Several small T2′ blocks in place of one large one

Example 1: the anion BrH₃NSi⁻ (SMILES [SiH3][N-]Br) with its Si–N–Br angle at 100°, in the valence orbitals of 6-31G

The anion BrH₃NSi⁻ (SMILES [SiH3][N-]Br), with its Si–N–Br angle set to 100°. Its nuclei are fixed at these points, in Å:
Si −0.267 −1.721 0
N 0.972 −0.606 0
Br −0.03 0.996 0
H4 −1.225 −1.74 −1.156
H5 0.432 −3.03 0
H6 −1.225 −1.74 1.156
We keep 20 electrons in 15 localized RHF/6-31G valence orbitals, freeze 40 core electrons and leave out everything beyond the span of the intrinsic atomic orbitals (built on a minimal ANO-RCC basis). Filled in Hartree–Fock: 1 = σ(Si–N), 2 = σ(Si–H4), 3 = σ(Si–H5), 4 = σ(Si–H6), 5 = sp(N), 6 = pz(N), 7 = σ(N–Br), 8 = s(Br), 9 = p(Br), 10 = pz(Br). Empty: 11 = σ*(Si–N), 12 = σ*(Si–H4), 13 = σ*(Si–H5), 14 = σ*(Si–H6), 15 = σ*(N–Br).

H is the Hamiltonian in these orbitals, defined by its integrals rounded to doubles, and E₀ is its lowest singlet energy, in this finite basis and not the continuum. Energies are in millihartree, measured from the Hartree–Fock energy, rounded to −2917.00866 hartree. Hartree–Fock means the solution that our iterations reach, which need not be the lowest. Bounds are proved, rounding errors included, and other numbers are only computed. The bounds are rounded outwards, and the windows between them come from the printed numbers. A solve can stop short of its optimum, usually by under 0.1 millihartree, so two solves of the same program can differ slightly.

A lower bound L comes from a semidefinite program that writes H − L as a sum of squares, plus terms that vanish at this electron number and spin. The P, Q and G conditions supply the squares O†O in which O is a sum of terms a_p a_q (P), of terms a†_p a†_q (Q), or of terms a†_p a_q and a constant (G). The T2′ condition supplies (C + u)†(C + u) + (C + v)(C + v)†, whose three-body parts cancel. Here C is a sum of cubic terms a†_p a_q a_r, and u and v are sums of single annihilators. We use the doublet part of T2′, in which C has spin ½ and is a sum of terms E_pq a_r, where E_pq = a†_p↑ a_q↑ + a†_p↓ a_q↓. The dual program minimizes the energy over one- and two-electron density matrices that give the vanishing terms a zero mean and no allowed square a negative one. No real state need have these relaxed density matrices. A square's mean is a quadratic form in its coefficients, so each condition says that this form's matrix has no negative eigenvalue. To write it, we normal-order the terms with respect to Hartree–Fock, and count distinct products of spin-orbital operators as orthonormal.

An upper bound comes from a trial state, for which we try two or more choices of orbitals and starting point, suggested by a rough solve with T2′, and keep the most promising. Apart from the bound, we compute the state's second-order perturbation correction, from a random sample of its terms if there are too many to sum.

A selected-CI trial state of about 1 million determinants in localized orbitals gives E₀ ≤ −103.4, and second-order perturbation theory would lower its energy by less than 0.01. P, Q and G give E₀ ≥ −136.5, so the window between the bounds is 33.1 wide.

The whole T2′ matrix has rows for 15³ = 3375 index triples pqr. It gives E₀ ≥ −104.3, a window of 0.9. Diagonalizing a matrix costs the cube of its size, so it can be cheaper to impose positivity on several smaller blocks of it, which may overlap. Each C then holds the triples of one block, with u and v ranging over all orbitals. We count the cost as the sum of the cubes of the blocks' sizes, relative to 3375³. Some blocks are built from these groups of orbitals. A group's change in occupation is the sum of |occupation − Hartree–Fock occupation| over its orbitals.
group | orbitals | change in occupation in the trial state
σ(Si–N) | 1, 11 | 0.051
Si–H bonds | 2–4, 12–14 | 0.148
filled(N) | 5, 6 | 0.033
σ(N–Br) | 7, 15 | 0.097
filled(Br) | 8–10 | 0.005

We first compare some ways to form the blocks. For each block we give its number of triples, and its lowest eigenvalue at the relaxed density matrices of P, Q and G. Eigenvalues are in thousandths. A negative eigenvalue is a violation, and any above −0.05 is shown as 0. In a pattern such as o†oe, the letters say whether p, q and r are occupied (o) or empty (e) in Hartree–Fock, with q and r in either order, and ∗ is any orbital.

(a) One block for each group, holding the triples with q or r in that group.
σ(Si–N): 840, −17.5; Si–H bonds: 2160, −27.3; filled(N): 840, −6.0; σ(N–Br): 840, −9.9; filled(Br): 1215, −0.5.
The cost is 0.36, and E₀ ≥ −110.4, a window of 7.0.

(b) One block for each group, holding the triples with any index in that group.
σ(Si–N): 1178, −18.9; Si–H bonds: 2646, −27.8; filled(N): 1178, −8.5; σ(N–Br): 1178, −13.9; filled(Br): 1647, −0.9.
The cost is 0.73, and E₀ ≥ −108.2, a window of 4.8.

(c) One block for each group, holding the triples with p and at least one of q and r in that group.
σ(Si–N): 112, −2.5; Si–H bonds: 864, −18.3; filled(N): 112, 0; σ(N–Br): 112, −0.4; filled(Br): 243, 0.
The cost is 0.017, and E₀ ≥ −124.6, a window of 21.2.

(d) One block for each group, holding the triples with both q and r in that group.
σ(Si–N): 60, −1.7; Si–H bonds: 540, −15.9; filled(N): 60, 0; σ(N–Br): 60, 0; filled(Br): 135, 0.
The cost is 0.0042, and E₀ ≥ −126.6, a window of 23.2.

(e) One block for each group, holding the triples with one of q and r in that group and the other occupied.
σ(Si–N): 585, −10.9; Si–H bonds: 1665, −20.2; filled(N): 540, −2.9; σ(N–Br): 585, −5.3; filled(Br): 765, −0.1.
The cost is 0.15, and E₀ ≥ −117.4, a window of 14.0.

(f) One block for each pattern of occupied and empty orbitals.
o†oo: 1000, −6.2; o†oe: 1000, −8.4; o†ee: 250, −13.6; e†oo: 500, −15.7; e†oe: 500, −7.3; e†ee: 125, −3.7.
The cost is 0.059, and E₀ ≥ −119.1, a window of 15.7.

Of those with at least four blocks and a cost under 0.2, (e) is the best, so we start from it and merge blocks. Each round tries several pairs, and keeps the merger that gains most. The tables give the merged block's lowest and fifth-lowest eigenvalues, at the relaxed density matrices before the merger. A round's candidates are the mergers that keep the cost under 0.8. If there are more than ten, we find the five lowest eigenvalues for each, and try the seven with the lowest sum and three others at random. We stop once we have 96% of the whole matrix's gain, or when a round has fewer than two candidates.

Round 1, with the blocks B1 = σ(Si–N), B2 = Si–H bonds, B3 = filled(N), B4 = σ(N–Br) and B5 = filled(Br).
merger | triples | lowest eigenvalue | fifth
B1+B2 | 2160 | −4.6 | −1.7
B1+B3 | 1065 | −2.7 | −0.5
B1+B4 | 1140 | −2.5 | −0.9
B1+B5 | 1260 | −0.3 | −0.1
B2+B3 | 2025 | −3.3 | −0.8
B2+B4 | 2160 | −2.8 | −1.4
B2+B5 | 2160 | −0.5 | −0.1
B3+B4 | 1065 | −2.1 | −0.2
B3+B5 | 1125 | 0 | 0
B4+B5 | 1260 | −0.5 | 0
Gains (here and below, from the unrounded bounds), largest first: B1+B2 4.5, B2+B4 2.8, B2+B3 2.5, B1+B4 1.5, B1+B3 0.92, B3+B4 0.56, B2+B5 0.41, B4+B5 0.12, B1+B5 0.09, B3+B5 0.00.
With B1+B2 the cost is 0.28, and E₀ ≥ −112.8, a window of 9.4.

Round 2, with the blocks B1 = σ(Si–N) + Si–H bonds, B2 = filled(N), B3 = σ(N–Br) and B4 = filled(Br).
merger | triples | lowest eigenvalue | fifth
B1+B2 | 2460 | −2.3 | −0.8
B1+B3 | 2625 | −3.2 | −1.4
B1+B4 | 2565 | −0.5 | −0.1
B2+B3 | 1065 | −1.9 | −0.1
B2+B4 | 1125 | 0 | 0
B3+B4 | 1260 | −0.5 | 0
Gains, largest first: B1+B3 3.4, B1+B2 2.9, B1+B4 0.62, B2+B3 0.49, B3+B4 0.11, B2+B4 0.00.
With B1+B3 the cost is 0.49, and E₀ ≥ −109.4, a window of 6.0.

Round 3, with the blocks B1 = σ(Si–N) + Si–H bonds + σ(N–Br), B2 = filled(N) and B3 = filled(Br).
merger | triples | lowest eigenvalue | fifth
B1+B2 | 2865 | −1.6 | −0.4
B1+B3 | 2940 | −0.3 | −0.2
B2+B3 | 1125 | 0 | 0
Gains, largest first: B1+B2 2.1, B1+B3 0.51, B2+B3 0.00.
With B1+B2 the cost is 0.62, and E₀ ≥ −107.3, a window of 3.9.

Leaving aside the mergers that we didn't keep, the choices that nothing as cheap beats are, in order of cost, (d), (c), (f), (e), round 1, (a), round 2, round 3 and the whole matrix, whose cost is 1.

Example 2: NF at 2.40 Å (singlet), in 6-31G*

The definitions and methods carry over from above, with every symbol now referring to this example.

NF, with its nuclei 2.40 Å apart along z. We keep 12 electrons in 26 localized RHF/6-31G* orbitals, and freeze 4 core electrons. Filled in Hartree–Fock: 1 = s(N), 2 = px(N), 3 = σ(N–F), 4 = s(F), 5 = px(F), 6 = py(F). Empty: 7 = py(N), 8 = σ*(N–F). Outer (empty, and beyond the valence shells): 9–17 = s, px, py, pz, dxy, dyz, dz², dxz, dx²−y² on N; 18–26 = s, px, py, pz, dxy, dyz, dz², dxz, dx²−y² on F.

Energies are in millihartree, measured from the Hartree–Fock energy, rounded to −153.44464 hartree.

A selected-CI trial state of about 2 million determinants in atom-centred orbitals gives E₀ ≤ −438.5, and second-order perturbation theory would lower its energy by 0.22. P, Q and G give E₀ ≥ −545.2, so the window between the bounds is 106.7 wide.

The whole T2′ matrix has rows for 26³ = 17576 index triples pqr. It gives E₀ ≥ −452.2, a window of 13.7. We count the cost as the sum of the cubes of the blocks' sizes, relative to 17576³. Some blocks are built from these groups of orbitals.
group | orbitals | change in occupation in the trial state
filled(N) | 1, 2 | 1.023
σ(N–F) | 3, 8 | 1.130
filled(F) | 4–6 | 0.117
py(N) | 7 | 1.009
outer(heavy atoms) | 9–26 | 0.126

(a) One block for each group, holding the triples with p in that group.
filled(N): 1352, −8.1; σ(N–F): 1352, −51.5; filled(F): 2028, −8.1; py(N): 676, −0.9; outer(heavy atoms): 12168, −5.6.
The cost is 0.33, and E₀ ≥ −517.1, a window of 78.6.

(b) One block for each group, holding the triples with p and at least one of q and r in that group.
filled(N): 200, −4.9; σ(N–F): 200, 0; filled(F): 441, −2.1; py(N): 51, 0; outer(heavy atoms): 11016, −3.3.
The cost is 0.25, and E₀ ≥ −532.9, a window of 94.4.

(c) One block for each group, holding the triples with both q and r in that group.
filled(N): 104, −1.4; σ(N–F): 104, 0; filled(F): 234, −1.8; py(N): 26, 0; outer(heavy atoms): 8424, −5.1.
The cost is 0.11, and E₀ ≥ −541.0, a window of 102.5.

(d) One block for each group, holding the triples with one of q and r in that group and the other occupied.
filled(N): 520, −7.5; σ(N–F): 598, −7.1; filled(F): 702, −7.9; py(N): 312, −2.9; outer(heavy atoms): 5616, −5.8.
The cost is 0.033, and E₀ ≥ −525.3, a window of 86.8.

(e) One block for each number of occupied orbitals among q and r.
∗†oo: 936, −8.1; ∗†oe: 6240, −7.7; ∗†ee: 10400, −12.4.
The cost is 0.25, and E₀ ≥ −518.1, a window of 79.6.

Of those with at least four blocks and a cost under 0.2, (d) is the best, so we start from it and merge blocks.

Round 1, with the blocks B1 = filled(N), B2 = σ(N–F), B3 = filled(F), B4 = py(N) and B5 = outer(heavy atoms).
merger | triples | lowest eigenvalue | fifth
B1+B2 | 1014 | −2.6 | −1.4
B1+B3 | 910 | −1.0 | −0.1
B1+B4 | 832 | −2.4 | −0.8
B1+B5 | 6136 | −6.0 | −1.7
B2+B3 | 1144 | −2.4 | −1.6
B2+B4 | 910 | −2.7 | −0.7
B2+B5 | 6214 | −3.8 | −2.0
B3+B4 | 1014 | −1.4 | −0.2
B3+B5 | 6318 | −3.7 | −1.7
B4+B5 | 5928 | −1.3 | −0.9
Gains (here and below, from the unrounded bounds), largest first: B2+B3 11.0, B3+B5 6.3, B1+B4 5.6, B2+B5 5.4, B1+B5 3.9, B1+B2 3.5, B2+B4 1.9, B4+B5 1.2, B3+B4 0.53, B1+B3 0.33.
With B2+B3 the cost is 0.033, and E₀ ≥ −514.3, a window of 75.8.

Round 2, with the blocks B1 = filled(N), B2 = σ(N–F) + filled(F), B3 = py(N) and B4 = outer(heavy atoms).
merger | triples | lowest eigenvalue | fifth
B1+B2 | 1248 | −1.9 | −1.2
B1+B3 | 832 | −2.4 | −0.8
B1+B4 | 6136 | −5.7 | −1.6
B2+B3 | 1456 | −6.3 | −1.5
B2+B4 | 6760 | −4.3 | −3.3
B3+B4 | 5928 | −1.5 | −1.0
Gains, largest first: B2+B4 11.0, B1+B3 6.1, B1+B4 3.8, B1+B2 3.2, B2+B3 3.1, B3+B4 1.3.
With B2+B4 the cost is 0.057, and E₀ ≥ −503.2, a window of 64.7.

Round 3, with the blocks B1 = filled(N), B2 = σ(N–F) + filled(F) + outer(heavy atoms) and B3 = py(N).
merger | triples | lowest eigenvalue | fifth
B1+B2 | 6864 | −4.3 | −1.6
B1+B3 | 832 | −2.4 | −0.7
B2+B3 | 7072 | −4.7 | −1.7
Gains, largest first: B1+B2 7.0, B1+B3 6.0, B2+B3 5.6.
With B1+B2 the cost is 0.060, and E₀ ≥ −496.2, a window of 57.7.

Leaving aside the mergers that we didn't keep, the choices that nothing as cheap beats are, in order of cost, round 1, round 2, round 3 and the whole matrix, whose cost is 1.